Rydberg blockade on a 21-site patch of the maple-leaf lattice, at detuning Δ = 2

21 atoms sit on a triangular grid of spacing 1 (dots are empty):
 .   .   .   1   .
   .   2   3   4   .
 5   6   7   8   .
   9   .  10  11  12
 .  13  14  15  16
   .  17  18   .   .
 .   .  19  20   .
   .  21   .   .   .
A radius of 1.9 blockades 67 pairs. No such pair may be doubly excited. In units of half the Rabi frequency, H = −Σ σˣᵢ − Δk on the allowed configurations, where k counts excited atoms and Δ = 2. Bound the lowest energy E₀.

Bounds, including those on Hψ/ψ, ⟨k⟩ and the cliques' levels, are rounded outwards (lower ones down, upper ones up). Widths come from the printed bounds.

Keeping the blockade only inside the cliques {1,2}, {3,4,7,8}, {5,6,9}, {10,13,14,18}, {11,12,15,16}, {17,19,20,21} enlarges the space, which can only lower the energy. Each clique is then a superatom whose drive grows as √size, with lowest level −(2 + √(4 + 4×4))/2 > −3.237, −(2 + √(4 + 4×3))/2 = −3 and −(2 + √(4 + 4×2))/2 > −2.733, so E₀ ≥ −4×3.237 − 3 − 2.733 = −18.681.

Off-diagonal elements are ≤ 0, so E₀ ≥ min Hψ/ψ for any ψ > 0 (Barta). The N(k) configurations with k excitations leave at most F(k) atoms free to be excited. Take ψ = 0.9ᵏ. Then Hψ/ψ (last column) is lowest for an excited set that leaves the most free:
k | N | such a set | its free atoms | F | −k/0.9 − 2k − 0.9F ≥
0 | 1 | {} | {1…21} | 21 | −18.9
1 | 21 | {5} | {1,3,4,7,8,10…21} | 17 | −18.42
2 | 143 | {1,5} | {7,10…21} | 13 | −17.93
3 | 391 | {1,5,7} | {12,13,15…21} | 9 | −17.44
4 | 432 | {1,5,7,12} | {13,17…21} | 6 | −17.85
5 | 162 | {2,4,9,10,12} | {17,19,20,21} | 4 | −19.16
6 | 14 | {1,5,7,12,13,19} | {} | 0 | −18.67
So this ψ gives E₀ ≥ −19.16. From above, ψ = 1.3ᵏ weights the rows by N×1.69ᵏ ≈ 1, 35.5, 408, 1887, 3524, 2233, 326. The unrounded weights give ⟨k⟩ ≥ 4.008, so E₀ ≤ −(2 + 2/1.3)⟨k⟩ ≤ −14.18.

Now let ψ be any function of k. Barta gives E₀ ≥ −18.4 if every ratio r(k) = ψ(k+1)/ψ(k) has F(k)r(k) ≤ 18.4 − 2k − k/r(k−1). Rounding each down:
  r(0) = 18.4/21 → 0.876
  r(1) = (18.4 − 2 − 1/0.876)/17 → 0.897
  r(2) = (18.4 − 4 − 2/0.897)/13 → 0.936
  r(3) = (18.4 − 6 − 3/0.936)/9 → 1.021
  r(4) = (18.4 − 8 − 4/1.021)/6 → 1.08
  r(5) = (18.4 − 10 − 5/1.08)/4 → 0.942
and finally 18.4 − 12 − 6/0.942 ≈ 0.031 ≥ 0. This is a tridiagonal eigenproblem with squared off-diagonals (k+1)F(k) = 21, 34, 39, 36, 30, 24. Rayleigh's upper bound replaces F(k) by its mean (k+1)N(k+1)/N(k), giving 21, 2²×143/21 ≈ 27.2, 3²×391/143 ≈ 24.6, 4²×432/391 ≈ 17.7, 5²×162/432 ≈ 9.38, 6²×14/162 ≈ 3.11.

Barta's and Rayleigh's bounds, each optimized separately, with parameters counted after symmetry and widths relative to the 3.6566 that driving provably gains below −12:
  ψ(k), from the two tridiagonal eigenvalues (6 parameters): [−18.3911, −14.3892], 109%
  a factor per excited atom (21 parameters, 0.1 s): [−18.0040, −15.6296], 65%
  × a function of k (26 parameters, 0.1 s): [−17.1817, −15.6320], 42%
  × a factor per free atom (46 parameters, 0.4 s): [−16.1005, −15.6529], 12%
  eigenvector (all 1164 configurations): [−15.6567, −15.6566]

Elsewhere ψ(k) gives [−4.35, −3.95] at Δ = −4, [−10.72, −8.51] at Δ = 0 and [−121.18, −120.15] at Δ = 20. For large Δ the ends approach −6Δ − 24/Δ and −6Δ − 3.11/Δ.